Is there a gap in a qutrit chain with the moves 01 ↔ 10 and 12 ↔ 21?

Each site of an infinite chain has the states |0⟩, |1⟩, |2⟩, and H = Σhᵢ, where hᵢ acts on 2 consecutive sites as 2P₁ + P₂ + P₃, with orthogonal projectors on
P₁: |01⟩ − 2|10⟩
P₂: 3|12⟩ − |21⟩
P₃: |11⟩
Bound Δ, the infimum of the positive spectrum over all finite defects and domain walls between zero-energy states.

All bounds are rounded outwards (lower ones down, upper ones up). The percentage width comes from the printed bounds, as does the percentage after “at least”, which is rounded down.

The moves conserve the counts N(1) and N(2). Up to period 3, the repeating patterns on which no term acts are 0, 2, 02, 002 and 022.

Upper bounds. H maps a finite defect in such patterns only to other shapes and positions of it, and any positive level among these is at least Δ (z is the Bloch phase per step, tried at ±1). A search of hundreds of defects for low levels gave these examples:
- …000 1 000… only hops, in steps of 1. On it 5H = 10 − 4z − 4z⁻¹. At z = 1 this is 2/5.
- …0202 1 0202… and …2020 1 2020… form a closed class, which travels in steps of 2. On it 10H = [[17,−3−8z⁻¹], [−3−8z,13]]. At z = 1 the lowest level is (3 − √5)/2 ≤ 0.3820.
- …000 1 222… reaches more than 1000 shapes. Keeping 3, 10, 40, 200, 1000 of them, always adding the narrowest neighbour (widths up to 2, 6, 21, 101, 501), and minimizing ⟨H²⟩/⟨H⟩, which ignores zero modes, gives Δ ≤ 0.811, 0.408, 0.38106, 0.380953, 0.380953.

On 3 sites, h₁+h₂ splits the strings on which it acts into connected classes:
001 010 100: [[2,−4,0], [−4,10,−4], [0,−4,8]]/5, eigenvalues 0, 6/5, 14/5
011 101 110: [[7,−4,0], [−4,10,−4], [0,−4,13]]/5, characteristic polynomial (x − 2)(25x² − 100x + 59), eigenvalues (10 − √41)/5, 2, (10 + √41)/5
012 021 102: [[13,−3,−8], [−3,1,0], [−8,0,16]]/10, characteristic polynomial x(25x² − 75x + 41), eigenvalues 0, (15 − √61)/10, (15 + √61)/10
111: 2
112 121 211: [[19,−3,0], [−3,10,−3], [0,−3,11]]/10, eigenvalues 7/10, 13/10, 2
120 201 210: [[9,0,−3], [0,4,−8], [−3,−8,17]]/10, characteristic polynomial x(25x² − 75x + 46), eigenvalues 0, (15 − √41)/10, (15 + √41)/10
122 212 221: [[9,−3,0], [−3,10,−3], [0,−3,1]]/10, eigenvalues 0, 7/10, 13/10

On 4 sites, h₁+h₂+h₃ has these lowest classes:
0112 0121 0211 1012 1021 1102: [[23,−3,0,−8,0,0], [−3,14,−3,0,−8,0], [0,−3,11,0,0,0], [−8,0,0,29,−3,−8], [0,−8,0,−3,17,0], [0,0,0,−8,0,26]]/10, eigenvalues 0.552, 1.15, 1.60, 2.24, …
0122 0212 0221 1022: [[13,−3,0,−8], [−3,10,−3,0], [0,−3,1,0], [−8,0,0,16]]/10, characteristic polynomial x(100x³ − 400x² + 455x − 146), eigenvalues 0, 0.551, 1.15, 2.29
1122 1212 1221 2112 2121 2211: [[19,−3,0,0,0,0], [−3,19,−3,−3,0,0], [0,−3,10,0,−3,0], [0,−3,0,20,−3,0], [0,0,−3,−3,11,−3], [0,0,0,0,−3,11]]/10, characteristic polynomial (x − 1)(x − 2)(50x² − 100x + 41)(50x² − 200x + 191), eigenvalues (10 − 3√2)/10, 1, (10 + 3√2)/10, (20 − 3√2)/10, …

A short certificate, checked exactly, is M = {h₁,h₂} + ΣᵢΣ_P aᵢ(P) g(P) Pᵢ ≥ 0, where h = Σg(P) P:
projector | g | a₁, a₂ | g − Σa
P₁ | 2 | 14/15, 24/35 | 8/21
P₂ | 1 | 7/30, 27/70 | 8/21
P₃ | 1 | −1/2, 47/42 | 8/21
The anticommutators have total weight 1 at distance 1, as in H², and farther terms commute and have products ≥ 0. So the translates of M add up to at most H² − (8/21)H, and Δ ≥ 8/21. On each class of connected states on which a term acts, M is
001 010 100: [[144,−456,336], [−456,1444,−1064], [336,−1064,784]]/525, eigenvalues 0 (×2), 4.52
011 101 110: [[2407,−1960,672], [−1960,3200,−2760], [672,−2760,3987]]/1050, eigenvalues 0.166, 2.22, 6.76
012 021 102: [[3025,−495,−3080], [−495,81,504], [−3080,504,3136]]/2100, eigenvalues 0 (×2), 2.97
111: 55/21
112 121 211: [[3459,−1440,189], [−1440,900,−840], [189,−840,2819]]/2100, characteristic polynomial 7350x³ − 25123x² + 20977x − 726, eigenvalues 0.0362, 1.33, 2.05
120 201 210: [[441,504,−1155], [504,576,−1320], [−1155,−1320,3025]]/2100, eigenvalues 0 (×2), 1.92
122 212 221: [[441,−714,189], [−714,1156,−306], [189,−306,81]]/2100, eigenvalues 0 (×2), 0.799

Lower bounds. Let εₘ be the least nonzero level of m consecutive terms with open ends. Terms more than 1 apart commute, so their products are ≥ 0, and ‖h‖ ≤ 2. Squaring the block and adding its translates, as Knabe did, then gives Δ ≥ (mεₘ − 2)/(m − 1). Gosset and Mozgunov's weights j(m + 1 − j) on the terms give (ε₇ − 1/6) at m = 7. More flexibly, a semidefinite program makes Σᵢⱼhᵢhⱼ/(m − |i − j|) − γΣhᵢ/m + Y⊗1 − 1⊗Y ≥ 0 on the block, where Y acts on the excited states of m − 1 terms, within each class of strings that they connect. Over all translates Y cancels and only distant products are missing, so H² ≥ γH and Δ ≥ γ.
m | largest matrix | εₘ ≥ | in the class of | Knabe | Gosset–Mozgunov | unknowns in Y | γ | seconds
2 | 3 | 7/10 | 112 | none | none | 3 | 0.380952 | 0.03
3 | 6 | 0.5510 | 0122 | none | none | – | not run | 0.01
4 | 10 | 0.4907 | 01222 | none | 0.107 | – | not run | 0.02
5 | 20 | 0.4502 | 001222 | 0.0627 | 0.179 | – | not run | 0.06
6 | 35 | 0.4293 | 0001222 | 0.115 | 0.222 | – | not run | 0.2
7 | 70 | 0.4152 | 00012222 | 0.151 | 0.248 | – | not run | 0.6

What mattered at m = 2. Each version of that inequality is limited by a worst block state (uncertified), whose products at distance 0, 1, … add up to about the best γ, in units of its energy. With Y = 0 it has 31, 69% of its energy on successive terms, whereas Y forces equal shares.
version | % of its energy in the leading parts of h | products by distance | γ
Y = 0 | P₂: 69, P₁: 31 | 1.308, −1.108 | 0.199
full | P₂: 62, P₁: 38 | 1.381, −1.000 | 0.380952

So 8/21 ≤ Δ ≤ 0.380953, a width of under 0.001% of the upper bound. The level ε₇ exceeds Δ by at least 8.9%.